Ising model on the square-octagon lattice, with J₁, J₂, J₃ and Y

The infinite square-octagon lattice consists of the integer points (x, y) with exactly one coordinate divisible by 3, with metric R² = x² + y². Each site has a spin σ = ±1, and H = Σ J σᵢσⱼ + Σ Y σᵢσⱼσₖσₗ, counting each pair once, with couplings labelled by symmetry class. Y acts on every image of the 4-site cluster (0,−1), (1,0), (2,0), (0,1) (1 per site).

class | R² | example | pairs per site
1 | 1 | (1,0) to (2,0) | 1/2
2 | 2 | (1,0) to (0,1) | 1
3 | 4 | (−1,0) to (1,0) | 1/2

Bound the ground-state energy per site, E₀, for (J₁, J₂, J₃, Y) = (−3, −2, −1, 1), (4, −3, −1, −1), (−4, 2, 1, 1) and (−3, 2, −1, 1).

With spatial averages C = ⟨σᵢσⱼ⟩ and U = ⟨σᵢσⱼσₖσₗ⟩, the energy per site is E = (1/2)J₁C₁ + J₂C₂ + (1/2)J₃C₃ + YU. An inequality that holds in every state of a small cluster can be averaged over all the cluster's symmetry images. That makes it a linear constraint on these moments in any configuration, periodic or not. Below, a, b, c, … are the values on a cluster's sites, in order, and brackets give the classes of their pairs. Each step adds a constraint that the last optimum violates, and minimizes E again. The steps were picked from a wider search, with the final certificate known.

For (−3, −2, −1, 1), E = −(3/2)C₁ − 2C₂ − (1/2)C₃ + U. Term by term, E ≥ −5 at the moments (C₁, C₂, C₃, U) = (1, 1, 1, −1).
On the 4-site cluster a (0,−1), b (1,0), c (2,0), d (0,1), add these lines, whose means follow the arrows:
  −bc → −C₁
  −ad → −C₃
  abcd → U
Over 2⁴ states the least sum is −1, so L₁ = 1 − C₁ − C₃ + U ≥ 0. It was −2 at the last optimum; now linear programming gives E ≥ −4 at (1, 1, −1, −1).
On the right triangle a (−1,0), b (1,0), c (0,1) [ac, bc in class 2; ab in 3], ⟨(a+b−c)²⟩ = 3 − 4C₂ + 2C₃ ≥ 1, as the sum is odd, so L₂ = 1 − 2C₂ + C₃ ≥ 0. It was −2; now E ≥ −3 at (1, 1, 1, 1).
The certificate is E + 3 = L₁ + (1/2)L₂ + (1/2)(1 − C₁) + (1 − C₂), in which no term is negative. From above, a search of periodic cells suggests σ = +1 everywhere. Per cell 0 of 2, 0 of 4 and 0 of 2 pairs are antiparallel, which matches the optimum, so E₀ = −3.
Relative to the ordering energy (a uniformly random configuration’s energy minus this one’s), 3, the gap went 67%, 33%, 0, and dropping one constraint reopens it to 67% (L₁) or 33% (L₂). For general couplings the multipliers are Y on L₁, (J₃ + 2Y)/2 on L₂, (−J₁ − 2Y)/2 on (1 − C₁) and −J₂ − J₃ − 2Y on (1 − C₂). Varying J₂ alone, the proof holds for J₂ ≤ −1. Above −1 the structure is beaten by σ = −1 only where x − y ≡ 1, 2 mod 6 (8-site cell), with moments (1, 0, −1, −1).

For (4, −3, −1, −1), E = 2C₁ − 3C₂ − (1/2)C₃ − U. With L₁ and L₂, E ≥ −13/2 at (−1, 1, 1, 1).
On the sites of L₁, add:
  bc → C₁
  −ad → −C₃
  −abcd → −U
Over 2⁴ states the least sum is −1, so L₃ = 1 + C₁ − C₃ − U ≥ 0. It was −2; now E ≥ −9/2 at (−1, 1, 1, −1).
The certificate is E + 9/2 = (1/2)L₂ + L₃ + (1 + C₁) + 2(1 − C₂). Take σ = −1 only where x + y ≡ 0 mod 2 (8-site cell). Per cell 4 of 4, 0 of 8 and 0 of 4 pairs are antiparallel, which matches the optimum, so E₀ = −9/2.
Relative to the ordering energy, 9/2, the gap went 44%, 0, and dropping one constraint reopens it to 22% (L₂) or 44% (L₃). The simpler choice of σ = −1 only where x − y ≡ 1 mod 3 (4-site cell) has moments (−1, 0, −1, 1), so the certificate's nonzero term is 1 − C₂ = 1, and it lies 2·1 = 2 above the lower bound.

For (−4, 2, 1, 1), E = −2C₁ + 2C₂ + (1/2)C₃ + U. With L₁ to L₃, E ≥ −11/2 at (1, −1, −1, −1).
On the sites of L₂, (a+b+c)² ≥ 1 gives L₄ = 1 + 2C₂ + C₃ ≥ 0. It was −2; now E ≥ −7/2 at (1, 0, −1, −1).
The certificate is E + 7/2 = (1/2)L₁ + L₄ + (3/2)(1 − C₁) + (1/2)(1 + U). Take σ = −1 only where x − y ≡ 1, 2 mod 6 (8-site cell). Per cell 0 of 4, 4 of 8 and 4 of 4 pairs are antiparallel, which matches the optimum, so E₀ = −7/2.
Relative to the ordering energy, 7/2, the gap went 57%, 0, and dropping one constraint reopens it to 29% (L₁) or 57% (L₄). As C₂ = (1/2)L₁ + (1/2)L₄ − (1/2)(1 − C₁) − (1/2)(1 + U), any configuration within ε of E₀ has −ε ≤ C₂ ≤ ε.

For (−3, 2, −1, 1), E = −(3/2)C₁ + 2C₂ − (1/2)C₃ + U. With L₁ to L₄, E ≥ −3 at (1, −1, 1, 1).
The certificate is E + 3 = L₁ + (1/2)L₄ + (1/2)(1 − C₁) + (1 + C₂). Take σ = −1 only where x ≡ 0 mod 3 (4-site cell). Per cell 0 of 2, 4 of 4 and 0 of 2 pairs are antiparallel, which matches the optimum, so E₀ = −3.
Relative to the ordering energy, 3, dropping one constraint reopens the gap to 67% (L₁) or 33% (L₄). For general couplings the multipliers are Y on L₁, (J₃ + 2Y)/2 on L₄, (−J₁ − 2Y)/2 on (1 − C₁) and J₂ − J₃ − 2Y on (1 + C₂). Varying Y alone, the proof holds for 1/2 ≤ Y ≤ 3/2. Above 3/2 the structure is beaten by σ = −1 only where 3x + y ≡ 0, 1, 5 mod 6 (8-site cell), with moments (−1, −1, 1, −1).

The searches whose results were kept took 0.4 s.